Choosing moments to bound the energy of a seven-site cluster with 13 bonds in the Hubbard model

The seven sites have one orbital each, and the 13 bonds are 1–2–3–4–5, 1–4, 1–5, 1–6, 1–7, 2–4, 2–5, 3–5, 4–6 and 4–7. The Hamiltonian is H = −t Σ hᵢⱼ + U Σ nᵢ↑nᵢ↓, where hᵢⱼ = Σσ (c†ᵢσ cⱼσ + h.c.) hops along a bond. Here t = 1 and U = 6, so energies are in units of t.

E₀ is the lowest energy of this finite lattice model with five electrons. Which of 11 families of constraints raise a lower bound on it most?

Bounds are rounded outwards (lower ones down, upper ones up), and in the table of candidates, shares between 1.5% and 2% are rounded down. Unless stated otherwise, gaps and percentages come from the printed numbers.

The one-electron levels are −4.076, −1.057, 0, 0.413, 1, 1.565 and 2.156, so five free electrons leave an open shell, with one in the orbital at 0, at a total of −10.27. With the interaction, the best determinant found gives E₀ ≤ −6.6193, and a Lanczos vector of spin 1/2 over 735 determinants gives E₀ ≤ −7.4635. Their difference, 0.8442, serves as the correlation energy.

A ground state chosen with total Sᶻ = ½ makes the matrix ⟨A†B⟩ positive semidefinite for A, B in any list of operators, and has ⟨A†(Σnᵢ − 5)⟩ = ⟨A†(Sᶻ − ½)⟩ = 0, so the least ⟨H⟩ under these conditions is a lower bound. The first list has 1, cᵢσ, nᵢ, nᵢ↑nᵢ↓, cᵢ↑cᵢ↓, the spins Sᵢ and their adjoints. Averaging over the four permutations of the sites that preserve H leaves 165 unknown moments, and the bound is −10.2655. No state has the optimal moments found. They make site 6 empty, single and double with probabilities p₀ = 0.000, p₁ = 1.000 and p₂ = 0.000, for which Cauchy–Schwarz limits √(⟨h₁₆⟩² + ⟨h₄₆⟩²) to √(8p₁)(√p₀ + √p₂) = 0.00, yet they have √(1.058² + 0.676²) = 1.26.

At site 3 the equations of motion are
  [c₃↑, H] = −c₂↑ − c₄↑ − c₅↑ + 6n₃↓c₃↑,
  [n₃↓c₃↑, H] = 6n₃↓c₃↑ − (n₃↓c₂↑ − S⁻₃c₂↓ + c†₂↓c₃↑c₃↓) − (n₃↓c₄↑ − S⁻₃c₄↓ + c†₄↓c₃↑c₃↓) − (n₃↓c₅↑ − S⁻₃c₅↓ + c†₅↓c₃↑c₃↓).
They suggest some of these 11 candidates, each taken together with adjoints, spin-rotated images and i ↔ j:
- Hubbard operators: nᵢ↓cᵢ↑ on the 7 sites
- bond hops: c†ᵢσ cⱼσ′ on the 13 bonds
- bond pairs: cᵢσ cⱼσ′ on the 13 bonds
- spin-dressed electrons: Sᶻᵢcⱼ↑ + S⁻ᵢcⱼ↓ on the 13 bonds
- charge-dressed electrons: nᵢcⱼ↑ on the 13 bonds
- pair-dressed holes: c†ⱼ↓cᵢ↑cᵢ↓ on the 13 bonds
- spin-3/2 operators: S⁺ᵢcⱼ↓ on the 13 bonds
- distant spin dressings: Sᶻᵢcₖ↑ + S⁻ᵢcₖ↓ on the 8 pairs i, k two bonds apart
- distant charge dressings: nᵢcₖ↑ on the 8 pairs i, k two bonds apart
- two-site density matrices: ρ ⪰ 0 on the 13 bonds
- stationarity conditions: ⟨[H, A†B]⟩ = 0, true of any eigenstate, for A and B of the form cᵢ↑ or nᵢ↓cᵢ↑

Each round tries every candidate left. The table gives the share of the remaining gap that it closes, and the best is kept. A row ends when its family is kept. We stop after six rounds. Figures for sets whose bounds aren't printed use unrounded values.

candidate | round 1 | round 2 | round 3 | round 4 | round 5 | round 6
Hubbard operators | 72%
bond hops | 67% | 34% | 17% | 13% | 7% | 9%
bond pairs | 39% | 15% | 1% | <0.1% | 0.4% | 1.9%
spin-dressed electrons | 0% | 72%
charge-dressed electrons | 16% | 28% | 33% | 44%
pair-dressed holes | 45% | 17% | 23% | 27% | 45%
spin-3/2 operators | 0% | 4% | 32% | 28% | 22% | 27%
distant spin dressings | 0% | 53% | 52%
distant charge dressings | 4% | 15% | 7% | 16% | 24% | 35%
two-site density matrices | 36% | 20% | 8% | 6% | 0.2% | 0%
stationarity conditions | 0% | 2% | 3% | 1% | 2% | 17%

round | added | moments | largest block | seconds for the kept set | E₀ ≥ | gap/correlation energy
1 | Hubbard operators | 233 | 14 | 0.1 | −8.2414 | 92%
2 | spin-dressed electrons | 695 | 25 | 0.8 | −7.6796 | 26%
3 | distant spin dressings | 1071 | 32 | 2.1 | −7.5671 | 12%
4 | charge-dressed electrons | 1731 | 46 | 7.2 | −7.5216 | 6.9%
5 | pair-dressed holes | 2568 | 61 | 14 | −7.4952 | 3.8%
6 | distant charge dressings | 2886 | 64 | 20 | −7.4841 | 2.4%

The spin-dressed electrons work together with the Hubbard operators: they raise the bound by under 0.001 in round 1, but by 0.5618 in round 2. Once the Hubbard operators are in, the gain from bond hops falls from 1.891 to 0.268. Leaving one family out of the final set multiplies its gap by 15 (Hubbard operators), 7.1 (spin-dressed electrons), 3.9 (distant spin dressings), 2.5 (charge-dressed electrons), 2.2 (pair-dressed holes) and 1.54 (distant charge dressings).

Here are some uncertified moments of the optima found, beside the symmetry-averaged trial state's. Spin correlations are left out where the energy needn't fix them yet.

moment | round 1 | round 2 | round 6 | trial state
⟨n₁⟩ | 0.702 | 0.727 | 0.749 | 0.752
⟨n₂⟩ | 0.595 | 0.581 | 0.569 | 0.566
⟨n₃⟩ | 0.733 | 0.750 | 0.744 | 0.741
⟨n₄⟩ | 0.635 | 0.585 | 0.562 | 0.558
⟨n₆⟩ | 0.870 | 0.888 | 0.904 | 0.908
⟨n₁↑n₁↓⟩ | 0.027 | 0.039 | 0.044 | 0.046
⟨n₂↑n₂↓⟩ | 0.024 | 0.026 | 0.027 | 0.027
⟨n₃↑n₃↓⟩ | 0.021 | 0.032 | 0.034 | 0.035
⟨n₄↑n₄↓⟩ | 0.032 | 0.034 | 0.034 | 0.034
⟨n₆↑n₆↓⟩ | 0.014 | 0.028 | 0.032 | 0.033
⟨h₁₂⟩ | 0.540 | 0.400 | 0.320 | 0.301
⟨h₁₄⟩ | 0.740 | 0.904 | 0.980 | 1.001
⟨h₁₆⟩ | 0.740 | 0.742 | 0.731 | 0.735
⟨h₂₃⟩ | 0.814 | 0.881 | 0.936 | 0.953
⟨h₂₄⟩ | 0.544 | 0.618 | 0.661 | 0.669
⟨S₁·S₂⟩ | – | −0.045 | −0.025 | −0.022
⟨S₁·S₄⟩ | – | −0.136 | −0.161 | −0.165
⟨S₁·S₆⟩ | – | −0.208 | −0.216 | −0.222
⟨S₂·S₃⟩ | – | −0.152 | −0.171 | −0.175

The mean occupations per one-electron orbital, each rounded on its own, are:

level | round 1 | round 2 | round 6 | trial state
−4.076 | 1.947 | 1.881 | 1.879 | 1.880
−1.057 | 1.500 | 1.630 | 1.623 | 1.632
0.000 | 0.890 | 0.921 | 0.988 | 1.000
0.413 | 0.578 | 0.396 | 0.283 | 0.254
1.000 | 0.061 | 0.055 | 0.049 | 0.046
1.565 | 0.016 | 0.057 | 0.073 | 0.075
2.156 | 0.008 | 0.060 | 0.105 | 0.114

With the multipliers checked in interval arithmetic, the families kept give −7.4841 ≤ E₀ ≤ −7.4635. For other values of U, here is the bracket with the first list and Hubbard operators, and the share of it that one more family closes.

U | −8 | −2 | 1 | 2 | 4 | 8 | 16
E₀ ≤ | −21.433 | −12.272 | −9.511 | −8.905 | −8.036 | −7.065 | −6.248
E₀ ≥ | −22.786 | −12.586 | −9.592 | −9.160 | −8.609 | −7.968 | −7.326
bond hops | 24% | 54% | 50% | 44% | 37% | 33% | 28%
bond pairs | 0% | 0% | 4% | 9% | 14% | 15% | 14%
spin-dressed electrons | 16% | 31% | 72% | 74% | 73% | 72% | 70%
charge-dressed electrons | 34% | 51% | 53% | 38% | 30% | 28% | 29%
pair-dressed holes | 36% | 51% | 41% | 28% | 19% | 16% | 13%
spin-3/2 operators | 13% | 14% | 9% | 5% | 4% | 4% | 4%
distant spin dressings | 11% | 29% | 66% | 61% | 55% | 52% | 52%
distant charge dressings | 17% | 33% | 25% | 19% | 16% | 15% | 16%
two-site density matrices | 19% | 20% | 11% | 12% | 17% | 22% | 26%
stationarity conditions | 4% | 4% | 1% | 1% | 1% | 3% | 5%